Delsarte–Yudin bounds for 24 pure states on ℂP⁴ with the logarithmic repulsion −ln r

N = 24 pure states of a system with 5 levels act as classical particles. Unit vectors x and y have the distance r = √(1 − |⟨x,y⟩|²). The energy E sums −ln r over all 276 pairs, and E₀ is its minimum.

Bounds are rounded outwards (lower ones down, upper ones up). Gaps come from the printed bounds.

With t = |⟨x,y⟩|², a pair has f(t) = −½ ln(1 − t). The zonal polynomials of ℂP⁴ are P₁ = (5t − 1)/4, P₂ = (21t² − 12t + 1)/10, P₃ = (84t³ − 84t² + 21t − 1)/20, P₄ = (330t⁴ − 480t³ + 216t² − 32t + 1)/35, … By the addition theorem, each structure factor S_k = 1 + (1/12) Σ_pairs P_k(t) is a sum of squares. For h = Σ c_k P_k,
E = 288 c₀ − 12 h(1) + Σ_pairs (f − h) + 12 Σ_(k≥1) c_k S_k,
so E₀ ≥ 288 c₀ − 12 h(1) if h ≤ f and c₁, c₂, … ≥ 0.

Where should h touch f? The uniform moments are ⟨t^j⟩ = 1/5, 1/15, … If S₁ to S_m vanished, a particle's 23 partners would have Σ t^j = 24⟨t^j⟩ − 1 = 19/5, 3/5, … up to j = m. Rule m, the Gauss or Radau quadrature for these sums, puts w partners at each root t of a polynomial. As f's derivatives are nonnegative, its Hermite interpolant there is an h ≤ f. Each has c_k ≥ 0, and proves E₀ ≥ 12 Σ w f. The last column is the rule's own 1 + Σ w P_(m+1)(t), which no real configuration can make negative. All entries are calculated from the unrounded t and w.
m | polynomial | t (w) | f(t) | lower bound | S_(m+1)
1 | 115t − 19 | 0.165 (23) | 0.09029 | 24.9205 | 0.058
At m = 2 the rule needs w = −1.1 at t = 0. Rule 1 has S₃ = 1.6, S₄ = 0.80, S₅ = 0.96, S₆ = 1.1, S₇ = 0.93, and nothing negative up to k = 12, so by duality those degrees add nothing.

The tangent at t = 0.17 is, to 6 decimals,
h = 0.093165 + 0.60241(t − 0.17)
= −0.009245 + 0.60241t
= 0.111237 + 0.481928 P₁.
Here f − h = (t − 0.17)² f⁽²⁾(ξ)/2 ≥ 0, h(1) = 0.593165 and E₀ ≥ 24.918.

The best of 1000 numerical descents has, numerically, 8 kinds of site, with t from 0.13 to 0.184. Its verified energy gives 24.9205 ≤ E₀ ≤ 24.9509. Random positions average 34.500, so the correlation energy (the amount that the upper bound saves) is 9.549. Relative to the correlation energy, the gap is 0.32% at degree 1.

Of the remaining gap of 0.0304, Σ (f − h) supplies 88.3% (all shares are uncertified, and from unrounded values). Here the trial's pairs are assigned to the relaxed optimum's nearest shell in t:
r | partners, relaxed | partners, trial | share of gap
0.914 | 23.0 | 23 | 88.3%
The S_k supply 11.7%. Forbidding P_k at degree 1 adds the last column to the relative gap. A 0 means zero within the solvers' tolerance.
k | c_k | relaxed S_k | trial S_k | share of gap | loss
1 | 0.479 | 0 | 0.00062 | 11.7% | 261%

No slack term can exceed the gap, so a ground state has every r ≥ 0.75 (by interval bounds on the last f − h; the trial's least is 0.903) and S₁ ≤ 0.0304/(12c₁) ≤ 0.0053.